A ladder of bounds on the lowest ¹Σ⁺, ³Σ⁺ and ³Π levels of NH⁶⁺ at R = 0.4 bohr

Two electrons move in the continuum around fixed nuclei: N and H are a distance R apart, where R = 0.4. In atomic units Ĥ = h₁ + h₂ + 1/r₁₂, with h = −∇²/2 − 7/r_N − 1/r_H. Energies omit the nuclear repulsion, 7/0.4 = 17.5. The point group is C∞v, of whose rotations about the z axis only multiples of 45° are used to sort the states. In each of the sectors ¹Σ⁺ (totally symmetric), ³Σ⁺ and ³Π (transforming like x), the levels are E₀ ≤ E₁ ≤ …, with each multiplet counted once. Enclose E₀.

Bounds are rounded outwards (lower ones and ρ down, upper ones up). Percentage gaps come from the printed numbers.

The simplest bound unites the centres. With the hydrogen-like g_A = −∇²/2 − 8/r_A, h = (7/8)g_N + (1/8)g_H, so dropping the repulsion and filling each g's shells gives at least −64 for singlets (1s²) and −40 for triplets (1s 2s). The states of h below −2.9 are counted by the eigenvalues above 1 of its Birman–Schwinger kernel. Expanding that in 1300 Sturmians, with a bound on the rest, shows that eigenvalue number 15 is at most 0.84, so there are only 14: 6×σ + 3×π + δ. Gaussian orbitals |i⟩ approximate those, and 5×σ + 3×π + δ more, marked °, allow for correlation. Bounds on their residuals prove h ≥ Σ eᵢ|i⟩⟨i| − 2.9(1 − P), where P projects on all 27. These are the main ones used below, with their radius about the centre of charge, their mean inverse distance from each kind of centre (which shows where they sit) and their e:

orbital | √⟨r²⟩ | ⟨1/r_N⟩ | ⟨1/r_H⟩ | e
1σ | 0.249 | 7.01 | 2.53 | −27.000
2σ | 0.675 | 2.06 | 2.65 | −8.497
1π | 0.719 | 1.88 | 1.56 | −7.628
3σ | 0.870 | 1.83 | 1.17 | −7.261
4σ | 1.6 | 0.90 | 1.04 | −3.678
5σ | 1.4 | 0.91 | 0.96 | −3.614
2π | 1.4 | 0.89 | 0.91 | −3.574
3π | 1.7 | 0.85 | 0.76 | −3.447
4π° | 1.4 | 1.44 | 1.19 | −0.993

¹Σ⁺ has 11·12/2 (σ⊗σ) + 6·7/2 (π⊗π) + 2·3/2 (δ⊗δ) = 90 configurations. ³Σ⁺ has 11·10/2 (σ⊗σ) + 6·5/2 (π⊗π) + 2·1/2 (δ⊗δ) = 71 configurations. ³Π has 11·6 (σ⊗π) + 6·2 (π⊗δ) = 78 configurations. Without repulsion a configuration has its bare energy, the sum of its e. A state with an electron outside P is only known to lie above −27.000 − 2.9 = −29.900, a ceiling on every bound from these orbitals. Bazley's projection restores part of the repulsion: by Cauchy–Schwarz, 1/r₁₂ is at least the operator that is (Q r₁₂ Q)⁻¹ on a set Q of configurations and 0 elsewhere, so that replacement lowers every level.

Alone in Q, a configuration is lifted by 1/⟨r₁₂⟩, which is less than its true ⟨1/r₁₂⟩, while the others stay at their bare energies. The lowest few are:

sector | configuration | bare | ⟨r₁₂⟩ | bare + 1/⟨r₁₂⟩ | ⟨1/r₁₂⟩
¹Σ⁺ | (1σ)² | −27.000 − 27.000 = −54.000 | 0.3110 | −50.78 | 4.39
¹Σ⁺ | 1σ 2σ | −27.000 − 8.497 = −35.497 | 0.6508 | −33.96 | 2.10
¹Σ⁺ | 1σ 3σ | −27.000 − 7.261 = −34.261 | 0.8123 | −33.03 | 1.74
¹Σ⁺ | 1σ 4σ | −27.000 − 3.678 = −30.678 | 1.555 | −30.03 | 0.896
³Σ⁺ | 1σ 2σ | −27.000 − 8.497 = −35.497 | 0.6969 | −34.06 | 1.72
³Σ⁺ | 1σ 3σ | −27.000 − 7.261 = −34.261 | 0.8307 | −33.06 | 1.43
³Σ⁺ | 1σ 4σ | −27.000 − 3.678 = −30.678 | 1.561 | −30.04 | 0.815
³Σ⁺ | 1σ 5σ | −27.000 − 3.614 = −30.614 | 1.325 | −29.86 | 0.901
³Π | 1σ 1π | −27.000 − 7.628 = −34.628 | 0.7175 | −33.23 | 1.68
³Π | 1σ 2π | −27.000 − 3.574 = −30.574 | 1.338 | −29.83 | 0.886
³Π | 1σ 3π | −27.000 − 3.447 = −30.447 | 1.621 | −29.83 | 0.800
³Π | 1σ 4π° | −27.000 − 0.993 = −27.993 | 1.179 | −27.14 | 1.32

With Q made of all configurations of the lowest orbitals (13 s in all), each sector's first two levels are bounded as follows:

orbitals | size of Q in ¹Σ⁺ | E₀ ≥ | E₁ ≥ | size of Q in ³Σ⁺ | E₀ ≥ | E₁ ≥ | size of Q in ³Π | E₀ ≥ | E₁ ≥
1 | 1 | −50.785 | −35.497 | 0 | −35.497 | −34.261 | 0 | −34.628 | −30.574
2 | 3 | −50.745 | −34.261 | 1 | −34.261 | −34.063 | 0 | −34.628 | −30.574
4 | 4 | −50.736 | −34.261 | 1 | −34.261 | −34.063 | 2 | −33.232 | −30.574
5 | 7 | −50.665 | −33.934 | 3 | −34.054 | −33.044 | 3 | −33.224 | −30.574
7 | 16 | −50.654 | −33.870 | 10 | −34.009 | −33.041 | 5 | −33.224 | −30.574
14 | 28 | −50.632 | −33.867 | 18 | −34.006 | −33.000 | 21 | −33.171 | ceiling
19 | 56 | −50.500 | −33.742 | 42 | −33.928 | −32.927 | 40 | −33.094 | ceiling
27 | 90 | −50.039 | −33.604 | 71 | −33.861 | −32.881 | 78 | −33.028 | ceiling

For a normalized ψ of K symmetrized correlated Gaussians, λ = ⟨Ĥ⟩ is an upper bound and r = (Ĥ − λ)ψ is the residual. If λ < ρ ≤ E₁, then (Ĥ − E₀)(Ĥ − ρ) ≥ 0, which gives Temple's E₀ ≥ λ − ‖r‖²/(ρ − λ). Even with half its kinetic energy, h is certified to stay above −53. So with T the electrons' kinetic energy and any s > 0, Ĥ + c ≥ (T + s)/2 for c = 106 + s/2. Dividing the product by Ĥ + c discounts the residual's short wavelengths, and gives the weighted bound E₀ ≥ λ − μ(ρ + c)/(ρ − λ) for a certified μ ≥ 2⟨r|(T + s)⁻¹|r⟩. Both norms are rounded up far enough to cover the rounding of λ.

¹Σ⁺ has ρ = −33.61, s = 20 and c = 116:

K | λ | ‖r‖² | μ | Temple's bound | weighted bound | seconds
2 | −48.735 | 1190 | 2.30 | −127.5 | −61.264 | 0.1
4 | −49.505 | 808 | 0.613 | −100.4 | −52.683 | 0.2
8 | −49.731 | 380 | 0.0828 | −73.4 | −50.155 | 0.4
16 | −49.7579 | 166 | 0.0114 | −60.1 | −49.8161 | 0.8
32 | −49.76204 | 55.0 | 0.000980 | −53.17 | −49.76704 | 1.7
64 | −49.762380 | 23.5 | 5.61×10⁻⁵ | −51.22 | −49.762667 | 4.6
128 | −49.7623987 | 12.0 | 5.06×10⁻⁶ | −50.506 | −49.7624246 | 13

In the last row ρ − λ = 16.1523987, so the weighted bound subtracts 5.06×10⁻⁶·82.39/16.1523987 ≤ 0.0000259.

³Σ⁺ has ρ = −32.89, s = 20 and c = 116:

K | λ | ‖r‖² | μ | Temple's bound | weighted bound | seconds
4 | −33.200 | 525 | 0.585 | −1726.8 | −190.037 | 0.2
8 | −33.657 | 344 | 0.288 | −482.2 | −64.864 | 0.3
16 | −33.807 | 217 | 0.0710 | −270.5 | −40.242 | 0.7
32 | −33.839 | 81.8 | 0.00939 | −120.1 | −34.662 | 1.5
64 | −33.8435 | 34.7 | 0.000908 | −70.3 | −33.9227 | 4.1
128 | −33.8438 | 15.8 | 0.000129 | −50.5 | −33.8551 | 10
256 | −33.84389 | 10.8 | 2.54×10⁻⁵ | −45.2 | −33.84611 | 36

In the last row ρ − λ = 0.95389, so the weighted bound subtracts 2.54×10⁻⁵·83.11/0.95389 ≤ 0.00222.

³Π has ρ = −29.9, s = 20 and c = 116 (its Gaussians also reach ³Φ, which Bazley's bound puts above −29.900):

K | λ | ‖r‖² | μ | Temple's bound | weighted bound | seconds
2 | −31.957 | 673 | 1.75 | −359.2 | −105.207 | 0.1
4 | −32.744 | 487 | 0.513 | −204.0 | −48.275 | 0.3
8 | −32.969 | 265 | 0.0923 | −119.4 | −35.559 | 0.6
16 | −33.006 | 113 | 0.0113 | −69.4 | −33.320 | 1.4
32 | −33.0107 | 41.2 | 0.00122 | −46.3 | −33.0445 | 3.1
64 | −33.01119 | 19.0 | 0.000258 | −39.12 | −33.01833 | 6.9
128 | −33.01126 | 13.6 | 7.21×10⁻⁵ | −37.39 | −33.01326 | 18

In the last row ρ − λ = 3.11126, so the weighted bound subtracts 7.21×10⁻⁵·86.1/3.11126 ≤ 0.00200.

Here are the lower bounds together. In brackets is each one's gap to the best upper bound, relative to the ionization energy (the ion's ground energy, from a separate trial function, less this level's upper bound: −26.998 + 49.762 = 22.764 for ¹Σ⁺, −26.998 + 33.843 = 6.845 for ³Σ⁺, −26.998 + 33.011 = 6.013 for ³Π).

method | ¹Σ⁺ | ³Σ⁺ | ³Π
united centres | −64 (63%) | −40 (90%) | −40 (116%)
bare | −54.000 (19%) | −35.497 (24%) | −34.628 (27%)
Bazley, one configuration | −50.785 (4.5%) | −34.261 (6.1%) | −33.235 (3.7%)
Bazley, 27 orbitals | −50.039 (1.2%) | −33.861 (0.25%) | −33.028 (0.28%)
Temple | −50.506 (3.3%) | −45.2 (166%) | −37.39 (73%)
weighted | −49.7624246 (0.00011%) | −33.84611 (0.032%) | −33.01326 (0.033%)
E₀ ∈ | [−49.7624246, −49.7623987] | [−33.84611, −33.84389] | [−33.01326, −33.01126]

³Σ⁺ − ¹Σ⁺ is in [15.9162887, 15.9185346], and the first row whose bound on ³Σ⁺ proves that order is "united centres". ³Π − ¹Σ⁺ is in [16.7491387, 16.7511646], and the first row whose bound on ³Π proves that order is "united centres". Adding 17.5 for the centres puts ¹Σ⁺ above −32.263, at least 12.459 above separated ground-state N⁵⁺ + H⁺ (at most −(7 − 5/16)² ≤ −44.722, by a screened 1s² trial function). Adding 17.5 for the centres puts ³Σ⁺ above −16.347, at least 8.653 above separated ground-state N⁶⁺ + H (−49/2 − 1/2 = −25). The lowest triplet is ³Σ⁺, as the same methods give ³Π ≥ −33.01326 and at least −29.900 in every other sector. The last trial functions have these means, which are not bounds (Σ runs over the electrons, and equivalent centres are averaged):

state | kinetic energy | r₁₂ | 1/r₁₂ | Σ1/r_N | Σ1/r_H
¹Σ⁺ | 45.085 | 0.332 | 4.082 | 13.410 | 5.063
³Σ⁺ | 31.726 | 0.758 | 1.582 | 8.883 | 4.974
³Π | 30.213 | 0.783 | 1.546 | 8.682 | 3.997